Boundary terms in a cluster bound for the extended Hubbard model of poly(p-phenylene vinylene)

An infinite chain of C8H6 units is modelled by one π orbital on each of the sites A, B, C, D, E, F, G, L (carbon). Each cell's bonds, with the far end's cell offset in brackets, are of four types:
  α: G–L, with t = 2.6
  β: A–B, A–F, C–D, D–E, with t = 2.4
  γ: B–C, E–F, with t = 2.4
  δ: D–G, L–A(1), with t = 2.2
Coordination numbers are 3 for A and D, and 2 for B, C, E, F, G and L.

  H = Σ_bonds [−t T_ij + V q_i q_j] + Σ_sites (U/2) q_i²,

with T_ij = Σ_σ (c†_iσ c_jσ + h.c.) and q_i = n_i − 1. Here V = 2 and U = 6. Energies are in eV. There are n = 9/8 electrons per site, or 9 per cell (the neutral chain has 8 per cell, so it is doped), and e is the ground-state energy per site.

Take the clusters I = C0 D0 G0 L0 and II = A0 B0 C0 F0, with sites numbered 1 to 4 in that order. Sites are named by position, so B1 is site B of cell 1. Which equalities between the means of equivalent operators raise their lower bound on e most, starting from equal weights?

Bounds are rounded outwards (lower ones down, upper ones up). Gaps and percentages come from the printed numbers.

Averaging a ground state over the lattice's symmetries keeps its energy and gives equivalent terms equal means. The equivalent sites are A ~ D, B ~ C ~ E ~ F and G ~ L. So if a cluster operator h has the same total coefficient, for each type of term, as one cell of H − μ Σ q_i, then 8e − μ = ⟨h⟩, which is at least the lowest level λ of h over all sectors of particle number and Sᶻ. Each bound has its own best μ, and a cluster's means refer to a mixture of the lowest states of h with the right density. Cluster I has the bonds α 34, β 12, δ 23. Cluster II has the bonds β 12 14, γ 23. Equal weights on all their symmetric copies give
  h on I = −2.6 T_34 − 3.2 T_12 − 4.4 T_23 + 3(q_1² + q_2² + q_3² + q_4²) + 2 q_3 q_4 + (8/3) q_1 q_2 + 4 q_2 q_3 − μ[(q_1 + q_2 + q_3 + q_4)],
  h on II = −3.2(T_12 + T_14) − 4.8 T_23 + 3(q_1² + q_2² + q_3² + q_4²) + (8/3)(q_1 q_2 + q_1 q_4) + 4 q_2 q_3 − μ[(q_1 + q_2 + q_3 + q_4)],
and, adding the two λ, e ≥ −2.9873 at μ ≈ 2.25. The largest sector has 36 states. Some of the means that should agree are (uncertified)
  q_2² in I 0.492, q_1² in II 0.403;
  q_1² in I 0.473, q_2² in II 0.463, q_3² in II 0.451, q_4² in II 0.384;
  q_3² in I 0.503, q_4² in I 0.384;
  T_12 in I 1.215, T_12 in II 0.616, T_14 in II 1.842;
  q_1 q_2 in I −0.205, q_1 q_2 in II −0.091, q_1 q_4 in II −0.351;
  q_2 in I 0.040, q_1 in II 0.000;
  q_1 in I 0.419, q_2 in II 0.000, q_3 in II 0.000, q_4 in II 0.000;
  q_3 in I 0.186, q_4 in I 0.355.

Upper bounds come from trial states. Uncorrelated sites, filled at random so as to minimize just the on-site terms, have energy 105/256. A Hartree–Fock state with no appreciable local spins and about equal densities on equivalent sites gives e ≤ −1.9557. Matrix-product states of bond dimension 16, 40 and 100 give e ≤ −2.0052, −2.0780 and −2.0923. A gap is the distance from a lower bound to −2.0923, relative to the energy 105/256 + 2.0923 ≈ 2.5025 gained over the uncorrelated sites.

If operators O₁ and O₂ are equivalent in the lattice, a multiple of O₁ − O₂ may be added to h, and the best one forces ⟨O₁⟩ = ⟨O₂⟩. We write S_i for the spin at i, P_ij = c†_i↑ c†_i↓ c_j↓ c_j↑ + h.c., X_ij = Σ_σ (c†_iσ c_jσ + h.c.)(n_i,−σ − ½) and Y_ij = Σ_σ (c†_iσ c_jσ + h.c.)(n_i,−σ − n_j,−σ)². For the five types of operator whose means disagree most, among simple ones on up to three orbitals, imposing just the most violated relation gives
  Y_14 in II − Y_12 in II, with mean 1.392: e ≥ −2.8395;
  T_14 in II − T_12 in II, with mean 1.226: e ≥ −2.8187;
  q_2² T_14 in II − q_4² T_12 in II, with mean 0.608: e ≥ −2.8597;
  q_1 in I − q_2 in II, with mean 0.419: e ≥ −2.9324;
  X_12 in I − X_21 in II, with mean 0.385: e ≥ −2.9027.
Each step below makes such trials and keeps the best, reoptimizing all coefficients. An arrow is a translation, and ~ another symmetry.
step | O₁ | O₂ | their sites | ⟨O₁⟩, ⟨O₂⟩ before | both after | lower bound | its rise as a share of the starting gap
1 | T_14 in II | T_12 in II | A0 F0 ~ A0 B0 | 1.842, 0.616 | 1.170 | −2.8187 | 19%
2 | q_2² T_14 in II | q_4² T_12 in II | B0 A0 F0 ~ F0 A0 B0 | 0.556, 0.298 | 0.528 | −2.8041 | 1.6%
3 | q_4 T_12 in II | q_2 T_14 in II | F0 A0 B0 ~ B0 A0 F0 | 0.416, 0.025 | 0.065 | −2.7789 | 2.8%
4 | q_1 q_2² in II | q_2 q_1² in I | A0 B0 ~ D0 C0 | 0.088, −0.086 | 0.003 | −2.7592 | 2.2%
5 | q_4 q_3² in I | q_3 q_4² in I | L0 G0 ~ G0 L0 | 0.117, −0.084 | 0.012 | −2.7458 | 1.5%
6 | q_3² in I | q_4² in I | G0 ~ L0 | 0.451, 0.326 | 0.424 | −2.7370 | 1.0%
7 | S_1·S_2 in II | S_1·S_2 in I | A0 B0 ~ C0 D0 | −0.171, −0.239 | −0.192 | −2.7311 | 0.7%
8 | q_4 in I | q_3 in I | L0 ~ G0 | 0.176, 0.123 | 0.146 | −2.7267 | 0.5%
9 | X_21 in I | X_12 in II | D0 C0 ~ A0 B0 | 0.082, 0.032 | 0.068 | −2.7240 | 0.3%
10 | P_12 in I | P_14 in II | C0 D0 ~ A0 F0 | 0.194, 0.144 | 0.167 | −2.7213 | 0.3%
11 | q_2² in II | q_1² in I | B0 ~ C0 | 0.450, 0.385 | 0.438 | −2.7180 | 0.4%
12 | q_1 in I | q_2 in II | C0 ~ B0 | 0.177, 0.115 | 0.125 | −2.7152 | 0.3%
13 | Y_12 in I | Y_14 in II | C0 D0 ~ A0 F0 | 0.973, 0.892 | 0.925 | −2.7111 | 0.5%
14 | q_2 q_1² in I | q_1 q_4² in II | D0 C0 ~ A0 F0 | −0.00007, −0.027 | −0.007 | −2.7096 | 0.2%
15 | q_2² in II | q_3² in II | B0 ~ C0 | 0.438, 0.394 | 0.428 | −2.7071 | 0.3%

At step 3 the largest mismatch, 0.404 between Y_12 in I and Y_14 in II, would have gained 0.0104, against 0.0252 for the one kept. Steps 2, 3, 4, 5, 7, 9, 10, 13 and 14 bring in operators that h did not contain. Rounded to three decimals, the final certificate, at μ = 2.865, adds to h
  2.121(T_14 in II − T_12 in II) + 1.149(q_2² T_14 in II − q_4² T_12 in II) + 0.64(q_4 T_12 in II − q_2 T_14 in II) + 2.419(q_1 q_2² in II − q_2 q_1² in I) + 0.24(q_4 q_3² in I − q_3 q_4² in I) + 2.112(q_3² in I − q_4² in I) − 0.506(S_1·S_2 in II − S_1·S_2 in I) + 1.203(q_4 in I − q_3 in I) + 0.451(X_21 in I − X_12 in II) + 0.533(P_12 in I − P_14 in II) + 1.625(q_2² in II − q_1² in I) + 1.336(q_1 in I − q_2 in II) + 0.868(Y_12 in I − Y_14 in II) + 1.215(q_2 q_1² in I − q_1 q_4² in II) + 0.905(q_2² in II − q_3² in II).
With 0, 1, 2, … electrons the lowest levels are about 30.37, 10.80, −3.30, −8.22, −11.134, −11.134, −10.34, −3.81, 7.71 on I; 34.55, 14.05, −3.36, −9.01, −13.387, −13.386, −12.94, −4.74, 11.37 on II. The proved minima give e ≥ [−11.1343 − 13.3874 + 2.865]/8 ≥ −2.7071.

Optimizing the weights of H's terms imposes 14 relations and gives −2.7064. Whole families, with S_ij = ½ c†_i σ c_j + h.c. (σ being the Pauli matrices) and R_kij = c†_k↑ c†_k↓ (c_i↓ c_j↑ + c_j↓ c_i↑) + h.c., add to that:
family | more relations | lower bound | share of that gap closed
+ Y_ij | 2 | −2.7036 | 0.5%
+ q_i q_j² | 8 | −2.7044 | 0.3%
+ X_ij | 8 | −2.7044 | 0.3%
+ q_i² q_j² | 2 | −2.7048 | 0.3%
+ S_i·S_j | 2 | −2.7055 | 0.1%
+ the families on up to two orbitals together | 24 | −2.7024 | 0.7%
+ the families on up to three orbitals together | 30 | −2.7021 | 0.7%
The single families' largest mismatches at the optimized weights are Y_12 in II 0.932 against Y_14 in II 0.894; q_2 q_1² in II 0.040 against q_4 q_1² in II 0.031; X_14 in II 0.075 against X_12 in II 0.056; q_1² q_2² in II 0.250 against q_1² q_4² in II 0.237; S_1·S_4 in II −0.180 against S_1·S_2 in II −0.192.
The families q_k² S_i·S_j, q_k T_ij, S_k·S_ij, P_ij, q_k² T_ij, R_kij and q_k S_i·S_j, with eight relations in all, gain next to nothing alone and have no row. The last row took 0.3 s from a warm start, and the 15 chosen relations reach 98% of its gain over their starting point.

The gap 0.6098 of the best bound splits among the terms of H by the difference of their uncertified means:
term | coefficient per site | mean in the bound | in the best trial state | part of the gap
q_i² on A and D | 0.75 | 0.451 | 0.438 | −0.010
q_i² on B, C, E and F | 1.5 | 0.430 | 0.400 | −0.045
q_i² on G and L | 0.75 | 0.436 | 0.418 | −0.014
T_ij on α bonds | −0.325 | 1.251 | 1.300 | −0.016
T_ij on β bonds | −1.2 | 1.270 | 0.976 | 0.353
q_i q_j on β bonds | 1 | −0.205 | −0.127 | 0.078
T_ij on δ bonds | −0.55 | 1.376 | 0.998 | 0.208
q_i q_j on δ bonds | 0.5 | −0.230 | −0.118 | 0.056
Three smaller terms, not listed, make up −0.0003.

Result: −2.7021 ≤ e ≤ −2.0923 eV, a gap of 24%. The lower bound comes from adding the families on up to three orbitals together, by a separate certificate that is not shown. The best mean-field energy found, −1.9557, is too high by 0.1366 to 0.7464.